Sturmian bounds for H₅⁴⁺ as a piece of the face-centred cubic lattice

Nuclei 1–5, each of charge 1, are fixed at (0,1,1), (1,1,0), (1,1,2), (2,0,0) and (2,2,2), in units of 2.5/√2. An electron in ℝ³, at distances r₁, …, r₅ from them, has H = −½Δ − 1/r₁ − … − 1/r₅ in atomic units. We enclose its ground energy E.

Bounds are rounded outwards (lower ones down, upper ones up), and the ratios Mv/v up for E's lower bound and down for its upper one. Gaps and percentages of −E come from the printed bounds.

The point group C₂ makes the sites within {2,3} and {4,5} equivalent. The table gives the distances Rᵢⱼ, the potential of the other charges Zⱼ, and ⟨H⟩ (rounded up) in each nucleus's own 1s orbital. Distances, overlaps and matrices are shown rounded, but used unrounded.
site | to 1 | to 2 | to 3 | to 4 | to 5 | Σ Zⱼ/Rᵢⱼ | 1s energy
1 | 0 | 2.5 | 2.5 | 4.33 | 4.33 | 1.26 | −1.74
2 | 2.5 | 0 | 3.54 | 2.5 | 4.33 | 1.31 | −1.79
4 | 4.33 | 2.5 | 4.33 | 0 | 5 | 1.06 | −1.55
Site 2 gives E ≤ −1.79, and merging all 5 units of charge gives E ≥ −12.5.

In the inner product of −½Δ + k²/2, k/rᵢ = Σₙ Pᵢₙ/n, where Pᵢₙ projects on the n² Sturmians of shell n about site i (hydrogen orbitals, all with exponent k). So H ≥ −k²/2 exactly when K = Σ ZᵢPᵢₙ/n is at most k (Birman–Schwinger). Past shell N, replacing 1/n by 1/(N+1) raises K and gives a lower bound on E, while replacing it by 0 gives an upper bound. As Σₙ Pᵢₙ = 1, either leaves a finite matrix.

For N = 1, K ≤ 2.5 + ½Σ ZᵢPᵢ₁, and that sum's nonzero eigenvalues are those of Mᵢⱼ = S(Rᵢⱼ)Zⱼ, with the overlap S(R) = (1+kR)e^(−kR). For a positive v, the top one lies between the least and greatest (Mv)ᵢ/vᵢ (Collatz–Wielandt). At k = 3.05, S(2.5) = 0.0042 and the rest are under 0.0005. With v = 1 the greatest ratio is 1.009. So K ≤ 2.5 + 1.009/2 ≤ 3.05, and E ≥ −4.65125.
For the upper bound, K ≥ Σ ZᵢPᵢ₁. At k = 1.3, S(2.5) = 0.165, S(3.54) = 0.056, S(4.33) = 0.024 and S(5) = 0.011. Here are M, with its columns summed over equivalent sites, and a v:
M | 1 | 2,3 | 4,5 | v | Mv/v
1 | 1 | 0.330 | 0.048 | 2 | 1.353
2 | 0.165 | 1.056 | 0.189 | 2 | 1.315
4 | 0.024 | 0.189 | 1.011 | 1 | 1.436
So K reaches 1.315 ≥ 1.3, and E ≤ −0.845.

More shells, with k tuned, give these bounds in interval arithmetic. Only functions invariant under C₂ are needed, as the ground state is positive.
N | functions | tail 5/(N+1) | lower | upper | gap/(−E) | time
1 | 3 | 5/2 | −4.52 | −0.88 | 184% | 30 ms
2 | 13 | 5/3 | −2.79 | −1.21 | 80% | 40 ms
3 | 36 | 5/4 | −2.23 | −1.56 | 34% | 40 ms
4 | 76 | 1 | −2.07 | −1.79 | 14% | 60 ms
6 | 229 | 5/7 | −2.006 | −1.951 | 2.8% | 0.2 s
8 | 512 | 5/9 | −1.994 | −1.970 | 1.2% | 0.5 s
12 | 1628 | 5/13 | −1.9875 | −1.9802 | 0.37% | 6.0 s
From N = 8 to 12 the gap falls like N^−2.9. The upper bound passes site 2's −1.79 by N = 6. An uncertified Ritz calculation in 251 Gaussians gives −1.9848.

A cut only misprices the weight beyond it. Here, uncertified, are the N = 12 trial state's weights ⟨Pᵢₙ⟩ in percent, the Gaussians' ⟨1/rᵢ⟩ = −∂E/∂Zᵢ, and the same derivative of the N = 2 lower bound.
site | n=1 | 2 | 3 | 4 | 5 | 6 | n>6 | ⟨1/rᵢ⟩ | at N=2
1 | 22.3 | 26.5 | 26.8 | 15.4 | 4.7 | 1.7 | 2.6 | 0.615 | 1.23
2 | 22.3 | 22.7 | 23.0 | 18.0 | 7.7 | 2.5 | 3.8 | 0.594 | 1.14
4 | 2.7 | 6.9 | 17.5 | 27.2 | 23.3 | 12.1 | 10.3 | 0.326 | 0.851
So ⟨−½Δ⟩ ≈ −1.985 + 0.615 + 2×0.594 + 2×0.326 ≈ 0.47. Cutting only some sites from 8 shells to 2 drops the lower bound from −1.994 to −2.342 for {4,5} (18% of −E), −2.131 for {2,3} (6.9%) and −2.047 for {1} (2.7%).

Multiplying every length by t, at N = 8, with the nuclear repulsion U ≥ 3.006/t:
t | E | gap/(−E) | E + U at least
0.25 | [−5.2666, −5.2607] | 0.11% | 6.75
0.5 | [−3.3285, −3.3190] | 0.29% | 2.68
0.75 | [−2.475, −2.459] | 0.65% | 1.53
1 | [−1.994, −1.970] | 1.2% | 1.01
1.25 | [−1.688, −1.653] | 2.1% | 0.716
1.5 | [−1.482, −1.431] | 3.6% | 0.522
2 | [−1.24, −1.13] | 9.7% | 0.263
E rises with t (Lieb–Simon), so each row's lower bound holds out to the next, starting from −12.5 at t = 0. That keeps E + U above hydrogen's −0.5 for all t ≤ 2.